Hydrogen in a hard sphere with a cubic field

In atomic units and without spin, H = ½p² − 1/r + 20(x⁴ + y⁴ + z⁴ − 3x²y² − 3y²z² − 3z²x²) in the continuum ball r < 1, with ψ = 0 at its wall. Enclose E, the lowest level with L_z ≡ 2 mod 4, odd parity in y and odd parity in z. Levels are counted within that sector.

Bounds are rounded outwards (lower ones and floors down, upper ones up). Gaps come from the printed numbers.

Split off U = 20(x⁴ + y⁴ + z⁴ − 3x²y² − 3y²z² − 3z²x²), which is at least −40/3 in the ball. The rest separates, and local energies bound its first levels:
level | orbital (m) | at least | with U = −40/3
1 | 4f (2) | 22.89 | 9.55
2 | 6h (2) | 42.37 | 29.03
3 | 5f (2) | 52.39 | 39.05
4 | 8k (2) | 66.62 | 53.28

Try f = r³(1 − r)Y(3, 2), where Y(ℓ, m) are normalized spherical harmonics with Condon–Shortley signs, taken real and going as sin mφ.
  (x⁴ + y⁴ + z⁴ − 3x²y² − 3y²z² − 3z²x²)Y(3, 2) = r⁴[−(4/11)Y(3, 2) + (5√858/858)Y(7, 6) + (5√6/66)Y(7, 2)], and ⟨r⁴⟩ = 33/91.
With ⟨½p²⟩ = 55/2 and ⟨1/r⟩ = 11/8, E ≤ 27.5 − 1.375 − 240/91 ≤ 23.49, and the variance is 346.3. Temple's bound E ≥ ⟨H⟩ − variance/(ρ − ⟨H⟩) needs a floor ρ under level 2 but above ⟨H⟩, and 29.03 is one.

To raise it, replace U by sU − (40/3)(1 − s), so that every level rises with s. A floor ρ for one level then stays valid at larger s. There, each negative root of (H − ρ)v = μ(H − ρ)²v in a basis gives a floor ρ + 1/μ for one of the levels below (Lehmann). With 100 polynomials, and each s chosen beforehand from their Ritz values:
s | floor used | new floors, from level 1 | seconds, given the matrices
1 | 53.28 for level 4 | 20.88, 41.22, 50.66 | 0.005
With ρ = 41.22 as the floor for level 2, the single function f gives E ≥ 23.488 − 346.3/17.73 ≥ 3.

Lehmann's lower bound is Temple's for the best mixture. Here it and Ritz's upper bound use polynomials in r, x, y and z that vanish at the wall, and Δ ≈ 20.3 is the distance to level 2.
degree | functions | Lehmann from 29.03 | Lehmann from 41.22 | Ritz | gap/Δ | seconds, given the matrices
4 | 1 | −39 | 3 | 24 | 1.0 | 0.002
5 | 2 | 20.49 | 20.77 | 20.96 | 0.0094 | 0.003
6 | 4 | 20.50 | 20.77 | 20.95 | 0.0089 | 0.003
7 | 6 | 20.60 | 20.80 | 20.95 | 0.0074 | 0.003
8 | 10 | 20.68 | 20.826 | 20.900 | 0.0036 | 0.004
10 | 20 | 20.8809 | 20.88214 | 20.88288 | 3.6e-5 | 0.003
12 | 35 | 20.88223 | 20.88258 | 20.88280 | 1.1e-5 | 0.004
14 | 56 | 20.8827746 | 20.88277592 | 20.88277678 | 4.2e-8 | 0.006

The best function has ⟨x⁴ + y⁴ + z⁴ − 3x²y² − 3y²z² − 3z²x²⟩ ≈ −0.106 (f has −0.132), and its largest weights are 0.9987 on Y(3, 2), 6.7e-4 on Y(7, 2), 5.7e-4 on Y(7, 6), 9.9e-7 on Y(9, 6) and 2.4e-7 on Y(11, 2) (uncertified).

Scaling the applied field:
factor | steps in s | level 2's floor before | after | lower | upper
0.1 | 0 | 41.03 | 41.03 | 22.7039 | 22.7040
0.3 | 1 | 38.37 | 42.05 | 22.3138 | 22.3140
0.7 | 1 | 33.03 | 41.59 | 21.5088 | 21.5089
1 | 1 | 29.03 | 41.22 | 20.8827 | 20.8828
1.3 | 2 | 25.03 | 40.82 | 20.2371 | 20.2372